Contact forces on a line: energy bounds for AABBC with masses 4 : 3 : 4

Particles on a continuous line, at zero total momentum, have H = Σpᵢ²/2mᵢ − Σgᵢⱼ δ(xᵢ − xⱼ), with ħ = 1, masses m_A = 4, m_B = 3 and m_C = 4, and couplings g_AA = 2, g_AB = 2, g_AC = 1, g_BB = −1 and g_BC = 3. Like particles are bosons. Bound the bottom E of the spectrum of AABBC, and test its stability.

Bounds given as decimals are rounded outwards (lower ones down, upper ones up), and decimal values of ε down. Percentages come from the printed numbers.

Pairs. If the kinetic energy is shared out as Σaᵢⱼpᵢⱼ², with pᵢⱼ conjugate to xᵢ − xⱼ, each attractive pair contributes at least −g²/4a. With μ the reduced mass, the naive a = 1/(8μ) drops the pairs' overall motion, and Hall and Post's a = (mᵢ + mⱼ)/(2μΣm) does not. Their optimized version also mixes spectators' momenta into each pᵢⱼ (particles are numbered alphabetically). Percentages are gaps to the best upper bound, relative to its size.
The attractive pairs AA, AB, AC and BC get a = (1/16, 7/96, 1/16, 7/96) and E ≥ −16 + 4 × (−96/7) + 2 × (−4) + 2 × (−216/7) = −984/7 (154%), or a = (1/9, 49/432, 1/9, 49/432) and E ≥ −9 + 4 × (−432/49) + 2 × (−9/4) + 2 × (−972/49) = −8667/98 (60%). With p₁₂ = (p₁ − p₂)/2, p₁₃ = (p₁ − p₃)/2 + (1/18)p₂ + (5/54)p₄ − (1/108)p₅, p₁₅ = (p₁ − p₅)/2 + (1/50)p₂ − (1/20)(p₃ + p₄) and p₃₅ = (p₃ − p₅)/2 − (2/49)(p₁ + p₂) − (15/98)p₄, the shares can be a = (0.12222, 0.12687, 0.059732, 0.18184), rounded down, and E ≥ −72.83 (32%).

Orderings. Cut space into the orderings of the particles, and split each contact's g into shares y and y′ for the two orderings that meet there. In one ordering, give the particles numbers u that step up by y from left to right. Completing the squares |∂ᵢΨ + 2mᵢuᵢΨ|², with Σmu shifted to 0, absorbs those shares and leaves the energy ε = −2[Σmu² − (Σmu)²/Σm], so E ≥ min ε. One choice is y = g/2. Another is Barta's, 2mᵢuᵢ = −∂ᵢ ln ψ for ψ = exp(−Σκᵢⱼ|xᵢ − xⱼ|) with κ = μg, and then ε is ψ's local energy. Mirror images are counted together.
Here κ = 4 (AA), 24/7 (AB), 2 (AC), −3/2 (BB) and 36/7 (BC).
ordering | ε for y = g/2 | 2mu from ψ | its ε
AABBC | −1421/36 | −90/7, −34/7, 45/14, 3/14, 100/7 | −50.86
AABCB | −111 | −90/7, −34/7, 45/14, 4, 21/2 | −45.71
AACBB | −1421/36 | −90/7, −34/7, −44/7, 27/2, 21/2 | −77.31
ABABC | −842/9 | −90/7, −51/14, 2, 3/14, 100/7 | −1369/28
ABACB | −63 | −90/7, −51/14, 2, 4, 21/2 | −175/4
ABBAC | −701/36 | −90/7, −51/14, −93/14, 62/7, 100/7 | −65.55
ABBCA | −133/4 | −90/7, −51/14, −93/14, 72/7, 90/7 | −64.12
ABCAB | −647/9 | −90/7, −51/14, 0, 6, 21/2 | −183/4
ABCBA | −127 | −90/7, −51/14, 0, 51/14, 90/7 | −183/4
ACABB | −69/4 | −90/7, −72/7, −6/7, 27/2, 21/2 | −82.73
ACBAB | −722/9 | −90/7, −72/7, 93/14, 6, 21/2 | −64.12
BAABC | −87 | −21/2, −6, 2, 3/14, 100/7 | −1369/28
BAACB | −518/9 | −21/2, −6, 2, 4, 21/2 | −175/4
BABAC | −58 | −21/2, −6, −93/14, 62/7, 100/7 | −65.55
BACAB | −31 | −21/2, −6, 0, 6, 21/2 | −183/4
BBAAC | −1085/36 | −21/2, −27/2, 6/7, 62/7, 100/7 | −84.16
Halving is limited by ABCBA, where u = (0, 1, 5/2, 4, 5) and E ≥ −2[176 − 45²/18] = −127 (130%). Barta's choice is limited by BBAAC, and gives E ≥ −84.16 (52%).

Best shares. Maximizing min ε, with y + y′ ≥ g at each contact, is a convex problem, whose solution is rounded here. The last column compares its multipliers with the orderings' probabilities in the best one-term trial state, each rounded so that they add up to 1.
ordering | y | ε | probability
AABBC | 1, 1.189, −0.5, 1.858 | −55.70 | 0.059 / 0.063
AABCB | 1, 0.886, 0.634, 1.142 | −55.73 | 0.076 / 0.080
AACBB | 1, 0.05, 2.366, −0.5 | −55.68 | 0.069 / 0.058
ABABC | 1.041, 0.811, 0.132, 1.631 | −55.72 | 0.061 / 0.066
ABACB | 0.839, 1.114, 0.391, 1.369 | −55.71 | 0.077 / 0.085
ABBAC | 1.19, −0.5, 1.868, 0.697 | −55.72 | 0.049 / 0.048
ABBCA | 1.106, −0.5, 2.153, 0.303 | −55.71 | 0.054 / 0.052
ABCAB | 0.73, 1.138, 0.609, 1.132 | −55.69 | 0.074 / 0.080
ABCBA | 0.868, 0.847, 0.847, 0.868 | −55.67 | 0.031 / 0.034
ACABB | 0.456, 0.95, 1.882, −0.5 | −55.74 | 0.059 / 0.047
ACBAB | 0.381, 1.862, 0.118, 0.894 | −55.72 | 0.066 / 0.061
BAABC | 0.959, 1, 0.323, 1.426 | −55.72 | 0.075 / 0.078
BAACB | 1.161, 1, 0.281, 1.574 | −55.70 | 0.090 / 0.100
BABAC | 0.81, 0.222, 1.677, 0.619 | −55.71 | 0.062 / 0.057
BACAB | 1.27, 0.719, 0.719, 1.27 | −55.75 | 0.042 / 0.047
BBAAC | −0.5, 1.778, 1, 0.544 | −55.73 | 0.056 / 0.044
So E ≥ −55.75, and with six decimals in y, E ≥ −55.71 (0.83%, 0.1 s).

Upper bounds. The state exp(−Σ c × gap between neighbours) is continuous if each rate c depends only on the two groups that the gap separates, and an ordering then has weight Π1/c, as does its mirror image.
Barta's ψ has c = 90/7 (A|ABBC), 21/2 (B|AABC), 100/7 (C|AABB), 124/7 (AA|BBC), 33/2 (AB|ABC), 162/7 (AC|ABB), 24 (BB|AAC) and 29/2 (BC|AAB), and the weighted mean of its unrounded ε gives E ≤ −54.44. Rates (13, 11, 14, 18, 17, 22, 22, 16) give −54.98, and a sum of six such terms gives −55.25 (5.2 s).

Result. The same method bounds the fragments, whose energies are the break-up thresholds. For the whole cluster, −55.71 ≤ E ≤ −55.25. The thresholds obey E(AABC) ≥ −32.01, E(ABBC) ≥ −28.44, E(AABB) ≥ −23.24 and E(AAB) + E(BC) ≥ −22.19, and the rest are no lower than the last, so AABBC is stable by at least 23.